Zero-range trimers of three nucleons of total spin and isospin 1/2

Three nucleons of total spin and isospin 1/2 are at rest in the continuum, with orbital angular momentum L = 0. Units are MeV and fm, with ħ²/2m = 20.74. The spin-singlet and spin-triplet pairs have zero-range s-wave forces, which act only while the third particle's wave number q is below Λ = 40. The scattering length is a₁ = −5, −10, −23.7, ∞, 20 or 6 for the first, with a₂ = 4.32. Enclose the trimers' energies E = −B.

Bounds and ranges are rounded outwards (lower ends down, upper ends up), with λ and each entry of Schur's maximum rounded up. Percentage excesses come from the printed bounds.

Counting levels. Below the dimer threshold, the number of levels under −B equals the number of eigenvalues above 1 of the Skorniakov–Ter-Martirosian kernel K(q, q′) on 0 < q < Λ (Birman–Schwinger). With k = ħ²/2m, a pair ij and its spectator l have kinetic energy κp² + νq², where κ = kᵢ + kⱼ and ν = kₗ + kᵢkⱼ/κ, and d(q) is the pair's inverse scattering amplitude. Passing a particle k from a pair κ to a pair κ′ contributes w/(π sin φ) times the Legendre function Q₀(z) = artanh(1/z), where sin φ = k/√(κκ′) and w counts the spin-weighted exchanges:
spin-singlet has κ = 41.48 and ν = 31.11, so d₁(q) = √(0.75q² + 0.02411B) − 1/a₁;
spin-triplet has κ = 41.48 and ν = 31.11, so d₂(q) = √(0.75q² + 0.02411B) − 1/a₂;
w = 1/2 and sin φ ≈ 0.5000 give K₁₁ ≈ 0.3183 Q₀[(41.48q² + 41.48q′² + B)/(41.48qq′)]/√(d₁(q) d₁(q′));
w = 3/2 and sin φ ≈ 0.5000 give K₁₂ ≈ 0.9549 Q₀[(41.48q² + 41.48q′² + B)/(41.48qq′)]/√(d₁(q) d₂(q′));
w = 1/2 and sin φ ≈ 0.5000 give K₂₂ ≈ 0.3183 Q₀[(41.48q² + 41.48q′² + B)/(41.48qq′)]/√(d₂(q) d₂(q′)).
K is symmetric. These decimals are rounded, and everything is calculated from the unrounded κ, ν and sin φ.

Scale invariance. At B = 1/a = 0 and without the cut-off, each block multiplies q^(is − 1/2) by 2w sinh(φs)/[s sin 2φ cosh(πs/2)]. At s = 0 these form the matrix [0.6046, 1.8138; 1.8138, 0.6046], whose top eigenvalue is at most λ = 2.419. It falls to 1 at s₀ ∈ [1.00623, 1.00624], so when every a is infinite there is an Efimov tower, with energy ratios tending to exp(2π/s₀) ≈ 515. Since Q₀ is positive and falls as B grows, Schur's test rules out levels below −B if d(q) ≥ λq√(ν/κ) for all q < Λ. Take a₁ = −23.7, where the threshold is at B ≈ 2.223. The worst q is Λ, so B ≤ max of κ(λΛ√(ν/κ) + 1/a)² − νΛ², that is of 2.42×10⁵ and 2.44×10⁵.

Sharper tests. A trace of K² or K⁴ below 1 also excludes levels. For two-sided bounds, K is interpolated at n Gauss points on each of about 5 panels (more at shallower depths). Analyticity bounds the error in the Hilbert–Schmidt norm by a δ ∝ 3⁻ⁿ, and no eigenvalue moves by more. For the lowest level:
test | B ≥ | B ≤ | its excess over the best lower bound | time
Schur's test | – | 2.44×10⁵ | 11205% | <0.01 s
tr K² < 1 | – | 3502 | 62% | 0.06 s
tr K⁴ < 1 | – | 2304 | 6.8% | 0.08 s
n = 7, δ ≈ 0.077 | 906 | 3255 | 51% | 0.1 s
n = 10, δ ≈ 0.0028 | 2124 | 2193 | 1.6% | 0.1 s
n = 14, δ ≈ 3.5×10⁻⁵ | 2157.8 | 2158.7 | 0.021% | 0.1 s
n = 19, δ ≈ 1.4×10⁻⁷ | 2158.243 | 2158.253 | 0.00046% | 0.1 s
At that level K's largest eigenvalues in size are about 1.000, −0.500, 0.198, −0.099 and 0.039; all but the 1 are slack in the traces. The leading eigenvector is 50% spin-singlet and 50% spin-triplet. As the depth below threshold shrinks, the three highest eigenvalues rise (uncertified; the trace runs over all, unrounded):
depth | first | second | third | tr K²
2×10⁵ | 0.0554 | 0.00029 | 1.9×10⁻⁶ | 0.003842
20000 | 0.4273 | 0.0282 | 0.00204 | 0.2292
2000 | 1.018 | 0.2065 | 0.0411 | 1.350
200 | 1.464 | 0.5074 | 0.1613 | 3.039
20 | 1.767 | 0.8288 | 0.3436 | 4.936
0.2 | 2.141 | 1.297 | 0.6590 | 8.429
0.002 | 2.262 | 1.409 | 0.7284 | 9.484

The spectrum, with n = 19 (14 for the last column) and up to five levels. Depths are measured from the threshold.
a₁ | threshold B | depths of the levels | any other is shallower than
−5 | 2.223 | [2109, 2110]; [3.742, 3.743] | 0.0002
−10 | 2.223 | [2139, 2140]; [4.698, 4.699] | 0.0002
−23.7 | 2.223 | [2156, 2157]; [5.352, 5.353] | 0.0002
∞ | 2.223 | [2168, 2169]; [5.882, 5.883] | 0.0002
20 | 2.223 | [2183, 2184]; [6.574, 6.575] | 0.0002
6 | 2.223 | [2218, 2219]; [8.488, 8.489] | 0.0002